The spectral gap from a supersymmetric partner

(a) On the line let W = 3x³/2 − x/2 + 1/4 and H₋ = −d²/dx² + W² − W′. Its gap Δ is the slowest relaxation rate of the diffusion dX = −2W(X)dt + √2·dB. Bound Δ.
(b) As in (a), with W = 3x³/2 − x/2 + 1.
(c) As in (a), with W = 3x³/2 − x/2 + 3.

Bounds are rounded outwards (lower ones down, upper ones up). Percentages come from the rounded numbers as printed.

(a) With Q = d/dx + W, H₋ = Q†Q annihilates the normalizable exp(−∫W). QQ† has the same spectrum without that zero, so Δ is the lowest level of H = QQ† = −d²/dx² + V, with V = W² + W′. Here V = 9x⁶/4 − 3x⁴/2 + 3x³/4 + 19x²/4 − x/4 − 7/16.

The Bakry–Émery bound Δ ≥ inf 2W′ says nothing, as 2W′ = 9x² − 1 gets down to about −1.0.

For real w(x), integrating ‖ψ′ + wψ‖² by parts gives H = A†A + U, with A = d/dx + w and U = V + w′ − w². As A†A ≥ 0, Δ ≥ inf U, and a number lies under U if the difference can be written with no negative term.

With w = ax, U = 9x⁶/4 − 3x⁴/2 + 3x³/4 + (19/4 − a²)x² − x/4 + a − 7/16, and inf U is largest near a = 2.11. For w = 17x/8,
  w′ = 17/8 and w² = 289x²/64
  U = 9x⁶/4 − 3x⁴/2 + 3x³/4 + 15x²/64 − x/4 + 27/16
  U − 827/512 = (x + 3/4)²[(x − 1/2)²[(9/4)(x − 1/4)² + 21/64] + (9/64)(x − 1/6)²] + (17/1024)(x + 1/2)² ≥ 0
so Δ ≥ 827/512 > 1.615.

No orthogonality is needed for an upper bound on the partner. Take ψ = φ = e^(−5x²/4), so that ψ′/φ = −5x/2. Averaging over the normalized φ², x is Gaussian with mean 0 and variance 1/5, so ⟨x⟩ = 0, ⟨x²⟩ = 1/5, ⟨x³⟩ = 0, ⟨x⁴⟩ = 3/25 and ⟨x⁶⟩ = 3/25. Then
  kinetic = ⟨25x²/4⟩ = 5/4
  potential = ⟨9x⁶/4 − 3x⁴/2 + 3x³/4 + 19x²/4 − x/4 − 7/16⟩ = 27/100 − 9/50 + 19/20 − 7/16 = 241/400
and Δ ≤ 5/4 + 241/400 = 741/400 < 1.853.

So 1.615 ≤ Δ ≤ 1.853, a gap of 13% of Δ itself. Numerically (uncertified) Δ ≈ 1.8242. On the same scale the lower bound misses it by 11%, and the upper by 1.6%.

(b) Here V = 9x⁶/4 − 3x⁴/2 + 3x³ + 19x²/4 − x + 1/2.

The Bakry–Émery bound Δ ≥ inf 2W′ says nothing, as 2W′ = 9x² − 1 gets down to about −1.0.

With w = bx² + ax, U = 9x⁶/4 − (b² + 3/2)x⁴ + (3 − 2ab)x³ + (19/4 − a²)x² + (2b − 1)x + a + 1/2, and inf U is largest near a = 1.92 and b = 0.441. For w = x²/2 + 15x/8,
  w′ = x + 15/8 and w² = x⁴/4 + 15x³/8 + 225x²/64
  U = 9x⁶/4 − 7x⁴/4 + 9x³/8 + 79x²/64 + 19/8
  U − 19/8 = 9x⁶/4 − 7x⁴/4 + 9x³/8 + 79x²/64 = (9/4)x²(x² − 1/2)² + (1/2)x²(x + 9/8)² + 5x²/128 ≥ 0
so Δ ≥ 19/8 > 2.37.

Take ψ = φ = e^(−4x²/3), so that ψ′/φ = −8x/3. Averaging over the normalized φ², x is Gaussian with mean 0 and variance 3/16, so ⟨x⟩ = 0, ⟨x²⟩ = 3/16, ⟨x³⟩ = 0, ⟨x⁴⟩ = 27/256 and ⟨x⁶⟩ = 405/4096. Then
  kinetic = ⟨64x²/9⟩ = 4/3
  potential = ⟨9x⁶/4 − 3x⁴/2 + 3x³ + 19x²/4 − x + 1/2⟩ = 3645/16384 − 81/512 + 57/64 + 1/2 = 23837/16384
and Δ ≤ 4/3 + 23837/16384 < 2.79.

So 2.37 ≤ Δ ≤ 2.79, a gap of 15% of Δ itself. Numerically (uncertified) Δ ≈ 2.729. On the same scale the lower bound misses it by 13%, and the upper by 2.2%.

(c) Here V = 9x⁶/4 − 3x⁴/2 + 9x³ + 19x²/4 − 3x + 17/2.

The Bakry–Émery bound Δ ≥ inf 2W′ says nothing, as 2W′ = 9x² − 1 gets down to about −1.0.

With w = ax³, U = (9/4 − a²)x⁶ − 3x⁴/2 + 9x³ + (3a + 19/4)x² − 3x + 17/2, and inf U is largest near a = 0.782. For w = 3x³/4,
  w′ = 9x²/4 and w² = 9x⁶/16
  U = 27x⁶/16 − 3x⁴/2 + 9x³ + 7x² − 3x + 17/2
  U − 8 = 27x⁶/16 − 3x⁴/2 + 9x³ + 7x² − 3x + 1/2 = (x − 1/6)²[(27/16)(x² + x/6 − 17/12)² + (27/8)(x + 199/144)² + 93/2048] + (1/256)(x + 64/9)² + 1165/41472 ≥ 0
so Δ ≥ 8.

Take ψ = φ = e^(−5(x + 1/2)²/4), so that ψ′/φ = −5x/2 − 5/4. Averaging over the normalized φ², x is Gaussian with mean −1/2 and variance 1/5, so ⟨x⟩ = −1/2, ⟨x²⟩ = 9/20, ⟨x³⟩ = −17/40, ⟨x⁴⟩ = 193/400 and ⟨x⁶⟩ = 1237/1600. Then
  kinetic = ⟨25x²/4 + 25x/4 + 25/16⟩ = 45/16 − 25/8 + 25/16 = 5/4
  potential = ⟨9x⁶/4 − 3x⁴/2 + 9x³ + 19x²/4 − 3x + 17/2⟩ = 11133/6400 − 579/800 − 153/40 + 171/80 + 3/2 + 17/2 = 59701/6400
and Δ ≤ 5/4 + 59701/6400 = 67701/6400 < 10.58.

So 8.00 ≤ Δ ≤ 10.58, a gap of 25% of Δ itself. Numerically (uncertified) Δ ≈ 10.129. On the same scale the lower bound misses it by 21%, and the upper by 4.5%.